A moment bootstrap for the extended Hubbard model on a chain with four-rings and three sites per cell at n = 7/9

Spin-½ electrons move on an infinite one-dimensional lattice with sites A, B and C in each cell. Each cell's bonds, with the far end's cell offset in brackets, are of three types:
  α: A–B
  β: A–C, B–C(1)
  γ: A–A(1), B–B(1)
Coordination numbers are 4 for A and B, and 2 for C.

  H = Σ_bonds [−t T_ij + V n_i n_j] + Σ_sites U d_i,

with T_ij = Σ_σ (c†_iσ c_jσ + h.c.), n_i = n_i↑ + n_i↓ and d_i = n_i↑ n_i↓. Here t = 1, V = 2 and U = 10. There are n = 7/9 electrons per site, or 7/3 per cell, and e is the ground-state energy per site. Which families of operators raise the lower bound on e most?

Bounds on e are rounded outwards (lower ones down, upper ones up). Gaps and percentages come from the rounded bounds.

For any operators O_a, the matrix ⟨O_a† O_b⟩ is positive semidefinite. The expectation values (moments) of a ground state averaged over the symmetries of H obey this. So the least energy of all symmetric moments that do, and that have the given density, is a lower bound, which a sum of squares certifies. Sites are named by position, so B1 is site B of cell 1. The equations of motion
  [c↑(A1), H] = −[c↑(A0) + c↑(B1) + c↑(C1) + c↑(A2)] + 10 n↓(A1) c↑(A1) + 2 [n(A0) + n(B1) + n(C1) + n(A2)] c↑(A1),
  [c↑(C1), H] = −[c↑(B0) + c↑(A1)] + 10 n↓(C1) c↑(C1) + 2 [n(B0) + n(A1)] c↑(C1)
suggest which O to try.

Positive density matrices on single bonds, kept throughout, give e ≥ −0.4055. At that optimum the amplitudes g = ⟨c†_i↑ c_j↑⟩ around site A have Σg² = 3 × 0.355² + 0.365² ≈ 0.511, above Pauli's limit ⟨n↑⟩(1 − ⟨n↑⟩) = 0.3568 × 0.6432 ≈ 0.229. Operators are taken from windows: those of radius 0 to 2, counted in bonds, around the site A0 hold 1, 5 and 11 sites. Taking as O every c_i and c†_i in the largest window gives 0.3051. That optimum has Σg² = 0.122² + 0.222² + 2 × 0.217² ≈ 0.158. The site is empty, spin up, spin down or doubly occupied with probabilities 0.3629, 0.31365, 0.31365 and 0.0098, for which Cauchy–Schwarz allows 0.31365(√0.3629 + √0.0098)² ≈ 0.154, so no state has these moments. Adding b_iσ = (2n_i,−σ − 1)c_iσ gives 0.4847. With windows of radius 0, 1 and 2 this bound is −0.4055, 0.2328 and 0.4847.

Upper bounds come from trial states. Uncorrelated sites, filled at random so as to minimize just the on-site terms, have energy 490/243. A Hartree–Fock state in a tripled cell (local spins up to 0.48, a net spin of 0.06 per site, densities that differ by up to 0.51 on equivalent sites) gives e ≤ 1.0662. Matrix-product states of bond dimension 16, 40 and 100 give e ≤ 0.9758, 0.9543 and 0.9479. A gap is the distance from a lower bound to 0.9479, relative to the energy 490/243 − 0.9479 ≈ 1.0686 gained over the uncorrelated sites.

Each round now tries every remaining family and keeps the best. One-site operators fill the window of radius 2, and the others that of radius 1, which has 4 bonds. Here a pair i, j is a bond; a triple i, j, k is any three connected sites; l is two bonds from i; ñ_i = n_i − 1; S is the spin. Adjoints and all spin components are included. The 3-site ρ is the density matrix of the sites A0 B0 C0 and A0 B0 A1. A ground state also has ⟨[H, O]⟩ = 0, which is tried for number-conserving O of low degree whose equation needs no new moments. Each entry is the rise of the rounded lower bound, in percent of the distance 0.4632 from 0.4847 to the upper bound, and 0 stands for anything under 0.05.
family | new moments at first | round 1 | round 2 | round 3 | round 4 | round 5 | round 6
{n_i, n_i², S_i, c†_i c_j} | 176 | 1.4 | 1.3 | 2.0 | 1.3 | 1.0 | 0.7
{c_i c_i, c_i c_j} | 56 | 0 | 0 | 0 | 0 | 0 | 0
ñ_i c_j | 131 | 18.0 | kept | kept | kept | kept | kept
S_i c_j | 131 | 5.3 | 7.1 | kept | kept | kept | kept
c†_i c_j c_j | 125 | 0.1 | 2.3 | 5.4 | 4.4 | kept | kept
S_i b_j | 131 | 2.4 | 0.9 | 2.7 | 2.0 | 2.2 | 1.7
c_i c_j c_k | 149 | 0 | 0 | 0 | 0 | 0 | 0
c†_i c_l | 54 | 0 | 0 | 0 | 0 | 0 | 0
S_i c_l | 201 | 5.0 | 5.9 | 5.6 | 4.4 | 3.9 | kept
3-site ρ | 147 | 6.7 | 6.1 | 6.3 | kept | kept | kept
⟨[H, O]⟩ = 0 | 0 | no equations | 0.5 | 0.3 | 0.2 | 0.7 | 0.8
Once S_i c_j is in, the gain from c†_i c_j c_j grows from 2.3% to 5.4%. Once ñ_i c_j is in, the gain from c†_i c_j c_j grows from 0.1% to 2.3%.

In the ladder each row adds to those above it. The last columns are some uncertified means at one optimum. Sums and limits use their unrounded values.
added | moments | largest matrix | seconds for this solve alone | lower bound | gap | d_i on A and B | T_ij on α | T_ij on β | n_i n_j on β | T_ij on γ | Σg² | its Cauchy–Schwarz limit
bonds only | 32 | 4 | <0.1 | −0.4055 | 127% | 0.094 | 1.421 | 1.459 | 0.435 | 1.421 | 0.511 | 0.224
c_i | 49 | 11 | <0.1 | 0.3051 | 60% | 0.010 | 0.488 | 0.889 | 0.615 | 0.867 | 0.158 | 0.154
b_i | 92 | 22 | <0.1 | 0.4847 | 43% | 0.039 | 0.472 | 0.789 | 0.567 | 0.831 | 0.139 | 0.193
ñ_i c_j | 223 | 30 | <0.1 | 0.5682 | 36% | 0.027 | 0.562 | 0.730 | 0.597 | 0.694 | 0.113 | 0.179
S_i c_j | 360 | 38 | 0.1 | 0.6009 | 32% | 0.028 | 0.569 | 0.720 | 0.592 | 0.659 | 0.107 | 0.180
3-site ρ | 457 | 38 | 0.2 | 0.6303 | 30% | 0.026 | 0.519 | 0.701 | 0.603 | 0.699 | 0.109 | 0.177
c†_i c_j c_j | 568 | 46 | 0.3 | 0.6508 | 28% | 0.027 | 0.504 | 0.698 | 0.602 | 0.688 | 0.106 | 0.179
S_i c_l | 850 | 58 | 0.6 | 0.6689 | 26% | 0.028 | 0.476 | 0.683 | 0.598 | 0.698 | 0.104 | 0.180
S_i b_j | 1026 | 66 | 1 | 0.6770 | 25% | 0.028 | 0.486 | 0.674 | 0.599 | 0.688 | 0.102 | 0.180
all the others at once | 1274 | 66 | 2 | 0.6856 | 25% | 0.026 | 0.501 | 0.646 | 0.604 | 0.685 | 0.100 | 0.178
A spin with four neighbours has Σ_j S_i·S_j ≥ −1.5. In the row 'bonds only', site A holds a spin with probability 0.526, which allows −0.789, yet the sum is −0.866. The later rows respect this to 0.01 at that site.

From the bound 0.6770 after round 6, leaving out c_i costs 0.2225; b_i costs 0.1765; ñ_i c_j costs 0.1008; S_i c_j costs 0.0371; c†_i c_j c_j costs 0.0180; 3-site ρ costs 0.0164; S_i c_l costs 0.0158; S_i b_j costs 0.0081.

The gap 0.2623 of the best bound splits among the terms of H by the difference of their uncertified means:
term | coefficient per site | mean in the bound | in the best trial state | part of the gap
d_i on A and B | 20/3 | 0.0261 | 0.0234 | −0.018
d_i on C | 10/3 | 0.0474 | 0.0397 | −0.026
T_ij on α bonds | −1/3 | 0.5007 | 0.4746 | 0.009
n_i n_j on α bonds | 2/3 | 0.3146 | 0.3712 | 0.038
T_ij on β bonds | −2/3 | 0.6461 | 0.5046 | 0.094
n_i n_j on β bonds | 4/3 | 0.6038 | 0.6333 | 0.039
T_ij on γ bonds | −2/3 | 0.6846 | 0.6155 | 0.046
n_i n_j on γ bonds | 4/3 | 0.2949 | 0.3547 | 0.080

Result: 0.6856 ≤ e ≤ 0.9479, a gap of 25%. The best mean-field energy found, 1.0662, is too high by 0.1183 to 0.3806.